Laser alignment of 4-fluorobenzonitrile at 2 GW/cm²

Treat 4-fluorobenzonitrile (SMILES N#Cc1ccc(F)cc1) as a rigid rotor with polarizabilities 18.58, 12.66 and 7.19 Å³ along its principal axes of inertia a, b and c (B3LYP/def2-SVPD), in a linearly polarized, nonresonant laser. With no angular momentum about the polarization, a state is a function of the polarization's direction n = (x, y, z) in that frame. In GHz, with L = −i n×∇ on the unit sphere, rounded rotational constants, a coupling of 0.3163 per Å³·GW/cm² and an isotropic shift dropped,

H = 5.61 L_x² + 0.965 L_y² + 0.823 L_z² − 7.21x² − 3.46y².

Ignoring nuclear spin, bound the ground level E, the distance δ to the lowest level that is odd under n → −n, and the alignment ⟨x²⟩. All claims are about this model, not about experiment.

Bounds, including derived ones, are rounded outwards (lower ones down, upper ones up). Percentages come from the printed numbers.

Write X = x², Y = y² and Z = z², so that X + Y + Z = 1. Since ‖(iL_x − w·yz)ψ‖² ≥ 0, L_x² ≥ w(Z − Y) − w²YZ for any real w, and cyclically for the other axes. The choices w = (−0.21, 1.87, −1.67) give

5.61 L_x² ≥ −1.1781(Z − Y) − 0.247401YZ,
0.965 L_y² ≥ 1.80455(X − Z) − 3.3745085ZX,
0.823 L_z² ≥ −1.37441(Y − X) − 2.2952647XY,

so H ≥ U ≈ −4.031X − 3.6563Y − 2.9827Z − 0.2474YZ − 3.3745ZX − 2.2953XY. A quadratic on a triangle is lowest at a corner, or at a stationary point of an edge or of the inside. The corners give −4.0310, −3.6563 and −2.9827, and the stationary points −4.4319 at (0.655, 0, 0.345), −4.4328 at (0.582, 0.418, 0) and −4.4376 at (0.612, 0.221, 0.167). Hence E ≥ −4.438, where the potential alone gives −7.21.

The table shows what each square is worth, with the other w's optimized again. If the w's add to zero, U is the local energy of the exponential of a quadratic form, as in Barta's method. Slack is the distance to the best upper bound below, −4.130369298, relative to the zero-point energy 3.08.

choice | bound | slack
all three free | −4.438 | 10%
sum zero: (−0.21, 1.9, −1.69) | −4.440 | 10%
without 5.61 L_x² | −4.541 | 13%
without 0.965 L_y² | −5.096 | 31%
without 0.823 L_z² | −4.986 | 28%

Here the third free parameter gains almost nothing over Barta's form.

From above, a constant has energy −10.67/3, so E ≤ −3.556, too high by 19% of the zero-point energy. To converge, keep the spherical harmonics of one parity up to degree J (Ritz's upper bound), and among the rest replace the potential by −7.21. That lowers H and leaves only degree J + 2 coupled, while higher degrees lie above 0.823(J + 4)(J + 5) − 7.21.

J (even, odd) | E | odd level | δ | time
0, 1 | [−4.6, −3.5] | [−3.54, −3.22] | [−0.1, 1.4] | 10 ms
2, 3 | [−4.133, −4.118] | [−3.4513, −3.4493] | [0.666, 0.684] | 10 ms
4, 5 | [−4.130373, −4.130331] | [−3.4510509, −3.4510479] | [0.679280, 0.679326] | 20 ms
6, 7 | [−4.130369334, −4.130369298] | [−3.4510507179, −3.4510507160] | [0.679318, 0.679319] | 20 ms

This passes the three squares at J = 2. Without the laser δ would be 1.788, so it is now 0.38 of that. E is concave in the coefficient 7.21 of −x², with slope −⟨x²⟩. It is at least −4.09283 at 7.14 and −4.1681 at 7.28, and at most −4.13036 midway. So (−4.09283 + 4.13036)/0.07 ≤ ⟨x²⟩ ≤ (−4.13036 + 4.1681)/0.07, and the a axis of 4-fluorobenzonitrile has 0.5361 ≤ ⟨x²⟩ ≤ 0.5392. The last Ritz state has means (0.538, 0.24, 0.222) for (X, Y, Z), uncertified.

Gaps and ratios use the printed bounds unless stated. Intermediate decimals and uncertified values are each rounded from full precision.